Ground-state energy in 4 dimensions of matter with the Riesz repulsion 1/r⁶

Identical classical particles lie in 4 dimensions at mean density 1, with the pair energy v(r) = 1/r⁶. Bound e₀, the infimum of the energy per particle e over all periodic configurations, with any cell and any number of particles in it.

Bounds are rounded outwards (lower ones down, upper ones up). Gaps come from the printed bounds, and shares of the slack are rounded so that they add up.

The potential is a mixture of Gaussians, v = ∫ exp(−τr²) dμ with dμ = τ² dτ/Γ(3). Each is positive and has a positive transform, so it contributes at least the larger of 0 and [(π/τ)² − 1]/2. So split v at τ = π into the narrow part s = Γ(3, πr²)/(Γ(3) r⁶) and the wide part w, with ŵ(k) = ∫₀^π (π/τ)² exp(−π²k²/τ) dμ. Poisson summation gives
e = b + ½ Σ n s(r) + ½ Σ m ŵ(k),
where n is the mean number of partners at distance r, m ≥ 0 is the Bragg intensity at |k| > 0 (1 for each reciprocal vector of a lattice), and transforms use exp(−2πik·x). Both sums are nonnegative, as in Onsager's argument, so e₀ ≥ b = [ŵ(0) − w(0)]/2 ≈ (15.50314 − 5.16771)/2, which rounds down to 5.16771.

Crystals, with both sums taken over all shells and their tails bounded:
crystal | first two r (n) | ½ Σ n s | first two k (m) | ½ Σ m ŵ | e, at most
D₄ | 1.189 (24), 1.682 (24) | 0.7678 | 1.189 (24), 1.682 (24) | 0.3562 | 6.2918
A₄ | 1.156 (20), 1.636 (30) | 0.8857 | 1.094 (10), 1.34 (20) | 0.4059 | 6.4594
A₄* | 1.094 (10), 1.34 (20) | 0.9459 | 1.156 (20), 1.636 (30) | 0.3961 | 6.5098
ℤ⁴ | 1 (8), 1.414 (24) | 1.64729 | 1 (8), 1.414 (24) | 0.59989 | 7.4149

The sums can't both be small. For any radial Schwartz function g, Σ n g(r) − Σ m ĝ(k) = ĝ(0) − g(0), so g ≤ s and ĝ ≥ −ŵ give Cohn and Kumar's bound e₀ ≥ b + [ĝ(0) − g(0)]/2. One shell, the same in r and k, satisfies this identity for every cubic in x = πr² times e⁻ˣ if x² − 6x + 6 = 0 and n = m = eˣ/(x − 1). The larger root is x = 4.732, so r = 1.2273 and n = 30.42. A cubic can thus gain at most (30.42/2)(0.04363 + 0.02106), which rounds up to 0.984. With x = πr² and y = πk², the transform takes x, x², x³ times e⁻ˣ to 2 − y, 6 − 6y + y², 24 − 36y + 12y² − y³ times e⁻ʸ. So
g = (0.986 + 0.536x + 0.611x² − 0.116x³) e⁻ˣ has
ĝ = (2.94 − 0.026y − 0.781y² + 0.116y³) e⁻ʸ.
Interval arithmetic proves both inequalities for this pair, which gains 0.977: e₀ ≥ 6.14.

Optimized polynomials, verified in the same way. Gaps are relative to the upper bound. The shells (uncertified) are the first with a weight over 0.001 in the relaxed optimum, the cheapest n, m ≥ 0 that obey Poisson's formula to that degree. No configuration need have them.
degree | r (n) | k (m) | lower bound | gap | seconds
3 | 1.227 (30.4) | 1.227 (30.4) | 6.151 | 2.2% | 0.1
7 | 1.207 (26.9), 1.938 (101) | 1.206 (26.9), 1.938 (101) | 6.2303 | 0.98% | 0.2
11 | 1.204 (26.5), 1.904 (83.1) | 1.204 (26.5), 1.904 (83.1) | 6.2378 | 0.86% | 0.2
19 | 1.204 (26.4), 1.891 (76.1) | 1.204 (26.4), 1.891 (76.1) | 6.2401 | 0.82% | 0.3
31 | 1.204 (26.4), 1.89 (75.7) | 1.204 (26.4), 1.89 (75.7) | 6.2402 | 0.82% | 0.5
So 6.2402 ≤ e₀ ≤ 6.2918.

On the D₄ crystal, the slack n (s − g)/2 or m (ŵ + ĝ)/2 of the last g is shared as 5.6% at r = 1.189, 40.2% at r = 1.682, 6.7% at r = 2.06, 3.9% at k = 1.189, 36.3% at k = 1.682, 6.5% at k = 2.06 and 0.8% farther out.

With the g of degree 31, Σ n (s − g) is at most twice the gap of 0.0516 in any configuration at least as good as the best crystal here. For r ≤ 0.95, s − g ≥ 0.31, so a particle averages at most 0.34 partners there, where an ideal gas has 4.0.